Sharing out the kinetic energy in H₆⁵⁺ as a piece of the diamond lattice

Nuclei 1–6, each of charge 1, are fixed at (0,2,1), (1,1,2), (1,3,0), (2,0,1), (2,2,3) and (3,3,2), in units of 2/√3. An electron in ℝ³, at distances r₁, …, r₆ from them, has H = −½Δ − 1/r₁ − … − 1/r₆ in atomic units. How well do fragments of fewer than 6 nuclei bound its ground energy E from below?

Bounds are rounded outwards (lower ones down, upper ones up). Gaps, and the percentages of them closed, come from the printed bounds.

The point group Cs makes the sites within {1,5} and {3,6} equivalent. The distances are
site | to 1 | to 2 | to 3 | to 4 | to 5 | to 6
1 | 0 | 2 | 2 | 3.27 | 3.27 | 3.83
2 | 2 | 0 | 3.27 | 2 | 2 | 3.27
3 | 2 | 3.27 | 0 | 3.83 | 3.83 | 3.27
4 | 3.27 | 2 | 3.83 | 0 | 3.27 | 3.83

If H is an average of Hamiltonians with charges on fewer sites, E is at least the average of their ground energies, since H's ground state is a trial state for each of these fragments. If each fragment's weight is shared among its images under Cs, it's enough to match the total charges 2 on {1,5}, 1 on {2}, 2 on {3,6} and 1 on {4}. Single atoms do best with charge 6 each and the weights 1/3, 1/6, 1/3 and 1/6, which gives E ≥ −18. For more sites, a search with linear programs picks weights, and charges in steps of 0.5. Beyond pairs it skips some sets of sites, favouring the most spread out. Pairs are certified in spheroidal coordinates, larger fragments by Birman–Schwinger.

With nearest-neighbour pairs:
−½Δ − 3/r₁ − 3/r₃ (sites 2 apart) ≥ −6.108, weight 2/3
−½Δ − 3/r₂ − 3/r₄ (sites 2 apart) ≥ −6.108, weight 1/3
The charges add up: (2/3)(3) = 2 on {1,5}; (1/3)(3) = 1 on {2}; (2/3)(3) = 2 on {3,6}; (1/3)(3) = 1 on {4}. So E ≥ −(2/3)(6.108) − (1/3)(6.108) ≥ −6.108.

With all pairs:
−½Δ − 3/r₁ − 3/r₅ (sites 3.27 apart) ≥ −5.425, weight 1/3
−½Δ − 3/r₂ − 3/r₃ (sites 3.27 apart) ≥ −5.425, weight 1/3
−½Δ − 3/r₃ − 3/r₄ (sites 3.83 apart) ≥ −5.286, weight 1/3
The charges add up: (1/3)(6) = 2 on {1,5}; (1/3)(3) = 1 on {2}; (1/3)(3) + (1/3)(3) = 2 on {3,6}; (1/3)(3) = 1 on {4}. So E ≥ −(1/3)(5.425) − (1/3)(5.425) − (1/3)(5.286) ≥ −5.379.

With triples:
−½Δ − 2/r₁ − 2/r₄ − 2/r₅ (sites 3.27, 3.27, 3.27 apart) ≥ −3.314, weight 1/2
−½Δ − 2/r₂ − 2/r₃ − 2/r₆ (sites 3.27, 3.27, 3.27 apart) ≥ −3.314, weight 1/2
The charges add up: (1/2)(4) = 2 on {1,5}; (1/2)(2) = 1 on {2}; (1/2)(4) = 2 on {3,6}; (1/2)(2) = 1 on {4}. So E ≥ −(1/2)(3.314) − (1/2)(3.314) ≥ −3.314.

With quadruples:
−½Δ − 1.5/r₁ − 1.5/r₂ − 1.5/r₃ − 1.5/r₅ (sites 2, 2, 3.27, 3.27, 2, 3.83 apart) ≥ −3.325, weight 11/36
−½Δ − 1.5/r₁ − 2/r₂ − 2/r₃ − 2/r₆ (sites 2, 2, 3.83, 3.27, 3.27, 3.27 apart) ≥ −4.173, weight 1/20
−½Δ − 2/r₁ − 1.5/r₂ − 2/r₄ − 2/r₆ (sites 2, 3.27, 3.83, 2, 3.27, 3.83 apart) ≥ −4.122, weight 1/15
−½Δ − 1/r₁ − 1.5/r₃ − 1.5/r₄ − 1.5/r₅ (sites 2, 3.27, 3.27, 3.83, 3.83, 3.27 apart) ≥ −2.530, weight 7/20
−½Δ − 1.5/r₂ − 1.5/r₃ − 1.5/r₄ − 1.5/r₆ (sites 3.27, 2, 3.27, 3.83, 3.27, 3.83 apart) ≥ −2.954, weight 41/180
The charges add up: (11/36)(3) + (1/20)(1.5) + (1/15)(2) + (7/20)(2.5) = 2 on {1,5}; (11/36)(1.5) + (1/20)(2) + (1/15)(1.5) + (41/180)(1.5) = 1 on {2}; (11/36)(1.5) + (1/20)(4) + (1/15)(2) + (7/20)(1.5) + (41/180)(3) = 2 on {3,6}; (1/15)(2) + (7/20)(1.5) + (41/180)(1.5) = 1 on {4}. So E ≥ −(11/36)(3.325) − (1/20)(4.173) − (1/15)(4.122) − (7/20)(2.530) − (41/180)(2.954) ≥ −3.058.

All 6 nuclei together, with 10 Sturmian shells each, give −2.730 ≤ E ≤ −2.719 in 2.4 s. Gaps are measured from −2.719.
fragments | site sets tried | lower | gap/(−E) | previous gap closed | added time
atoms | 4 | −18 | 562% | – | –
nearest-neighbour pairs | 3 | −6.108 | 125% | 78% | 50 ms
all pairs | 9 | −5.379 | 98% | 22% | 0.1 s
triples | 9 | −3.314 | 22% | 78% | 5.3 s
quadruples | 7 | −3.058 | 12% | 43% | 19 s

By weight, the chosen pairs are 3.46 apart, against 3.00 over all 15 pairs. Searching again without one pair and its equivalents takes −5.379 to −5.560 for {2,3}, −5.379 for {1,5} and −5.379 for {3,4}. The pair bound lets each fragment choose its own state, with these uncertified moments:
state | ⟨−½Δ⟩ | ⟨1/r⟩ at 1,5 | ⟨1/r⟩ at 2 | ⟨1/r⟩ at 3,6 | ⟨1/r⟩ at 4
{1,5}, charges 3, 3 | 4.46 | 1.65 | – | – | –
{2,3}, charges 3, 3 | 4.46 | – | 1.65 | 1.65 | –
{3,4}, charges 3, 3 | 4.49 | – | – | 1.63 | 1.63
all 6 | 0.59 | 0.587 | 0.897 | 0.387 | 0.466
On average they pay 4.47 of kinetic energy for 9.85 of attraction, where the real state pays 0.59 for 3.3.

The nuclei repel by at least 5.381, so the −5.379 from all pairs, unlike the atoms' bound, puts this geometry above −0.5, the energy of hydrogen and 5 distant bare nuclei.